Does a sum of classical squares stay positive?

(a) On the line, with [x, p] = i, let H be the Weyl-ordered operator with the symbol h = (3x² + p²)² + 2(p² − 1)². Prove or refute the claim H ≥ 0, and enclose E₀, the infimum of ⟨H⟩.
(b) As in (a), with h = (3x² + p² − 2)² + 2(p² − 1)².
(c) As in (a), with h = (3x² + p² − 3)² + 2(p² − 1)².

Bounds are rounded outwards (lower ones down, upper ones up). Gaps and percentages come from the rounded numbers as printed.

(a) Expanded, h = 9x⁴ + 6x²p² + 3p⁴ − 4p² + 2. Weyl ordering turns x²p² into px²p − 1/2. So H = 3p⁴ + 6px²p − 4p² + 9x⁴ − 1.

H is real, so take ψ real. Products are reduced by parts: ∫fψψ′ = −½∫f′ψ², ∫fψ′ψ″ = −½∫f′ψ′² and ∫fψψ″ = ∫(½f″ψ² − fψ′²).

The squares
  3‖ψ″ − x²ψ + (6/5)ψ‖² = ⟨3p⁴ + 6px²p − (36/5)p² + 3x⁴ − (36/5)x² − 42/25⟩
  6‖x²ψ − (3/10)ψ‖² = ⟨6x⁴ − (18/5)x² + 27/50⟩
  (16/5)‖ψ′ + (29/16)xψ‖² = ⟨(16/5)p² + (841/80)x² − 29/5⟩
  (23/80)‖xψ‖² = ⟨(23/80)x²⟩
add up to ⟨H − 297/50⟩, so E₀ ≥ 297/50 = 5.94.

Mixing xψ′ into the squares does better:
  3‖ψ″ + (83/48)x²ψ + (7/3)xψ′ + (21/16)ψ‖² = ⟨3p⁴ + (143/24)px²p − (119/8)p² + (6889/768)x⁴ − (2905/128)x² + 1627/256⟩
  (23/768)‖x²ψ + (16/23)xψ′ + (3/23)ψ‖² = ⟨(1/69)px²p + (23/768)x⁴ − (7/128)x² − 13/5888⟩
  (5/184)‖xψ′ − (1/10)ψ‖² = ⟨(5/184)px²p + 11/3680⟩
  (87/8)‖ψ′ + (251/174)xψ‖² = ⟨(87/8)p² + (63001/2784)x² − 251/16⟩
  (335/2784)‖xψ‖² = ⟨(335/2784)x²⟩
These add up to ⟨H − 1333/160⟩, so E₀ ≥ 1333/160 > 8.331.

The state e^(−3x²/4) has ⟨p⁴⟩ = 27/16, ⟨px²p⟩ = 3/4, ⟨p²⟩ = 3/4 and ⟨x⁴⟩ = 1/3, so E₀ ≤ 81/16 + 9/2 − 3 + 3 − 1 = 137/16 < 8.563.

The state (1 − x²/6)e^(−x²/2) has ⟨p⁴⟩ = 235/164, ⟨px²p⟩ = 131/164, ⟨p²⟩ = 175/246 and ⟨x⁴⟩ = 59/164, so E₀ ≤ 705/164 + 393/82 − 350/123 + 531/164 − 1 = 2087/246 < 8.484.

So 8.331 ≤ E₀ ≤ 8.484, a gap of 1.8% of |E₀|. Numerically (uncertified) E₀ ≈ 8.4510. On the same scale the lower bounds 5.940 and 8.331 miss it by 30% and 1.4%, and the upper bounds 8.563 and 8.484 by 1.3% and 0.39%. The claim holds here. It can fail: the symbol x²p² gives px²p − 1/2, whose infimum is −1/4.

(b) Expanded, h = 9x⁴ + 6x²p² + 3p⁴ − 12x² − 8p² + 6. So H = 3p⁴ + 6px²p − 8p² + 9x⁴ − 12x² + 3.

The squares
  3‖ψ″ − x²ψ + (4/3)ψ‖² = ⟨3p⁴ + 6px²p − 8p² + 3x⁴ − 8x² − 2/3⟩
  6‖x²ψ − (1/3)ψ‖² = ⟨6x⁴ − 4x² + 2/3⟩
add up to ⟨H − 3⟩, so E₀ ≥ 3.

Mixing xψ′ into the squares does better:
  3‖ψ″ + (83/48)x²ψ + (7/3)xψ′ + (59/48)ψ‖² = ⟨3p⁴ + (143/24)px²p − (115/8)p² + (6889/768)x⁴ − (9047/384)x² + 4841/768⟩
  (23/768)‖x²ψ + (16/23)xψ′ − (49/23)ψ‖² = ⟨(1/69)px²p + (23/768)x⁴ − (73/384)x² + 3185/17664⟩
  (5/184)‖xψ′ + (1/10)ψ‖² = ⟨(5/184)px²p − 9/3680⟩
  (51/8)‖ψ′ + (23/17)xψ‖² = ⟨(51/8)p² + (1587/136)x² − 69/8⟩
  (11/136)‖xψ‖² = ⟨(11/136)x²⟩
These add up to ⟨H − 823/160⟩, so E₀ ≥ 823/160 > 5.143.

The state e^(−2x²/3) has ⟨p⁴⟩ = 4/3, ⟨px²p⟩ = 3/4, ⟨p²⟩ = 2/3, ⟨x⁴⟩ = 27/64 and ⟨x²⟩ = 3/8, so E₀ ≤ 4 + 9/2 − 16/3 + 243/64 − 9/2 + 3 = 1049/192 < 5.464.

The state (1 − x²/6)e^(−x²/2) has ⟨p⁴⟩ = 235/164, ⟨px²p⟩ = 131/164, ⟨p²⟩ = 175/246, ⟨x⁴⟩ = 59/164 and ⟨x²⟩ = 29/82, so E₀ ≤ 705/164 + 393/82 − 700/123 + 531/164 − 174/41 + 3 = 1327/246 < 5.395.

So 5.143 ≤ E₀ ≤ 5.395, a gap of 4.7% of |E₀|. Numerically (uncertified) E₀ ≈ 5.3590. On the same scale the lower bounds 3.000 and 5.143 miss it by 44% and 4.0%, and the upper bounds 5.464 and 5.395 by 2.0% and 0.67%. The claim holds here.

(c) Expanded, h = 9x⁴ + 6x²p² + 3p⁴ − 18x² − 10p² + 11. So H = 3p⁴ + 6px²p − 10p² + 9x⁴ − 18x² + 8.

The squares
  3‖ψ″ − x²ψ + (5/3)ψ‖² = ⟨3p⁴ + 6px²p − 10p² + 3x⁴ − 10x² + 7/3⟩
  6‖x²ψ − (2/3)ψ‖² = ⟨6x⁴ − 8x² + 8/3⟩
add up to ⟨H − 3⟩, so E₀ ≥ 3.

Mixing xψ′ into the squares does better:
  3‖ψ″ + (83/48)x²ψ + (7/3)xψ′ + (55/48)ψ‖² = ⟨3p⁴ + (143/24)px²p − (111/8)p² + (6889/768)x⁴ − (9379/384)x² + 1611/256⟩
  (23/768)‖x²ψ + (16/23)xψ′ − (5/23)ψ‖² = ⟨(1/69)px²p + (23/768)x⁴ − (29/384)x² + 35/5888⟩
  (5/184)‖xψ′ − (3/5)ψ‖² = ⟨(5/184)px²p + 3/115⟩
  (31/8)‖ψ′ + (40/31)xψ‖² = ⟨(31/8)p² + (200/31)x² − 5⟩
  (3/62)‖xψ‖² = ⟨(3/62)x²⟩
These add up to ⟨H − 267/40⟩, so E₀ ≥ 267/40 = 6.675.

The state e^(−2x²/3) has ⟨p⁴⟩ = 4/3, ⟨px²p⟩ = 3/4, ⟨p²⟩ = 2/3, ⟨x⁴⟩ = 27/64 and ⟨x²⟩ = 3/8, so E₀ ≤ 4 + 9/2 − 20/3 + 243/64 − 27/4 + 8 = 1321/192 < 6.881.

The state (1 + x²/4)e^(−7x²/8) has ⟨p⁴⟩ = 19257/14528, ⟨px²p⟩ = 705/908, ⟨p²⟩ = 1225/1816, ⟨x⁴⟩ = 636/1589 and ⟨x²⟩ = 590/1589, so E₀ ≤ 57771/14528 + 2115/454 − 6125/908 + 5724/1589 − 10620/1589 + 8 < 6.809.

So 6.675 ≤ E₀ ≤ 6.809, a gap of 2.0% of |E₀|. Numerically (uncertified) E₀ ≈ 6.7631. On the same scale the lower bounds 3.000 and 6.675 miss it by 56% and 1.3%, and the upper bounds 6.881 and 6.809 by 1.7% and 0.68%. The claim holds here.